Barta bounds for the 2sσ level of OH⁸⁺ at R = 0.4

An electron in ℝ³ has H = −½Δ − 8/r_A − 1/r_B in atomic units, with A and B fixed 0.4 apart. With ξ = (r_A+r_B)/0.4 and η = (r_B−r_A)/0.4, 2sσ is f(ξ)g(η), where f has one node and g has no node. We enclose its energy E without any integral.

Bounds are rounded outwards (lower ones down, upper ones up). Gaps come from the printed bounds.

For E = −(25/2)p², 2r_Ar_B(H−E) acts on fg as the sum of
X = −(ξ²−1)∂² − 2ξ∂ + p²(ξ²−1) − 3.6ξ and Y = −(1−η²)∂² + 2η∂ + p²(1−η²) − 2.8η.
X's second eigenvalue α and Y's lowest β grow with p and cancel at 2sσ, so α + β ≥ 0 at some p proves E ≥ −(25/2)p². Barta's inequality, applied between the nodes, keeps them within the ranges of Xf/f and Yg/g for trial functions with the right numbers of nodes. These ratios have poles unless Xf and Yg vanish at the nodes.

From below, take p = 0.861, t = (ξ−1)/(ξ+1) in [0,1), and f = (ξ+1)^(1.091) e^(−0.861ξ)h(t). Then Xf/f has the term (1.722×2.091 − 3.6)ξ ≥ 0.000702, and the rest is −2.9697 − 1.1903t − [t(1−t)²h″ + (1 − 3.262t − 1.182t²)h′]/h. Put h = (t−0.2785)exp(∫v dt) with v ≈ 0.0005, which makes Xf vanish at 0.2785. That makes the rest
0.6205 − 0.0049t − 0.0004t² − (3×10⁻⁷)t³,
which runs from 0.6205 at t = 0 to 0.6151 at 1. Adding the ξ term's 0.000702, α ≥ 0.615.
Put g = exp(∫v dη) with v = 1.193 − 0.098η. Then Yg/g = 0.7413 − 2.8η − 0.7413η² − (1−η²)(1.3252 − 0.2338η + 0.0096η²) + 2η(1.193 − 0.098η)
= −0.5839 − 0.1802η + 0.3783η² − 0.2338η³ + 0.0096η⁴,
whose turning and end values are 0.2180 at η = −1, −0.6105 at 0.35, −0.6017 at 0.79 and −0.6100 at 1. So β ≥ −0.611, α + β ≥ 0.004, and E ≥ −(25/2)(0.861)² ≥ −9.267. Here and below, coefficients are shown rounded, but each step and value uses the exact ones.

From above, take p = 0.845, and f = (ξ+1)^(1.13) e^(−0.845ξ)h(t). Then Xf/f has the term (1.69×2.13 − 3.6)ξ ≤ −0.0003, and the rest is −3.040 − 1.277t − [t(1−t)²h″ + (1 − 3.12t − 1.26t²)h′]/h. Put h = (t−0.287)exp(∫v dt) with v ≈ −0.003, which makes Xf vanish at 0.287. That makes the rest
0.447 − 0.034t + 0.002t² − (7×10⁻⁶)t³,
which runs from 0.447 at t = 0 to 0.415 at 1. Adding the ξ term's −0.0003, α ≤ 0.45.
Put g = exp(∫v dη) with v = 1.37 − 0.28η. Then Yg/g = 0.714 − 2.8η − 0.714η² − (1−η²)(1.597 − 0.767η + 0.078η²) + 2η(1.37 − 0.28η)
= −0.883 + 0.707η + 0.244η² − 0.767η³ + 0.078η⁴,
whose turning and end values are −0.500 at η = −1, −1.078 at −0.45, −0.512 at 0.71 and −0.620 at 1. So β ≤ −0.50, α + β ≤ −0.05, and E ≤ −(25/2)(0.845)² ≤ −8.92.

At p = 0.861, α's floor 0.615 becomes 0.08 with the node 0.2785 at 0.2685 and 0.36 with the node 0.2785 at 0.2885. At p = 0.861, β's floor −0.611 becomes −3.00 without the coefficient 1.193 and −0.75 without the coefficient −0.098. Without (ξ+1)^(1.091), Xf/f would fall like −1.878ξ and give no bound.

Tuning p, the nodes and the polynomials in the two exponents, of the listed degrees in t and η, gives these bounds on E. It starts from a fit to the finite-difference results below. The slack is how far the floors lie under α and β at the true p.
degrees | lower | upper | gap/(−E) | slack under α, β | time
1, 0 | −14.3 | −4.4 | 107% | 0.0002, 2 | 60 ms
1, 1 | −9.34 | −8.15 | 13% | 0.0002, 0.07 | 50 ms
2, 2 | −9.25 | −9.05 | 2.2% | 1×10⁻⁵, 0.02 | 60 ms
2, 3 | −9.226 | −9.181 | 0.49% | 1×10⁻⁵, 0.005 | 60 ms
3, 4 | −9.220 | −9.209 | 0.12% | <10⁻⁶, 0.002 | 70 ms
4, 6 | −9.21666 | −9.21586 | 0.0087% | <10⁻⁶, 0.0002 | 80 ms
5, 8 | −9.216383 | −9.216311 | 0.00078% | <10⁻⁶, 2×10⁻⁵ | 0.1 s

Finite differences, uncertified, give E ≈ −9.21635 and α = −β ≈ 0.5938, with f vanishing at t ≈ 0.280. At degree 2, the best Yg/g touches its floor at 0.35 (weight 0.60) and 1.00 (weight 0.40), the weights being the Lagrange multipliers of the search for the highest floor. As a distribution these have ⟨η⟩ = 0.61 and ⟨η²⟩ = 0.47, against the true 0.60 and 0.49.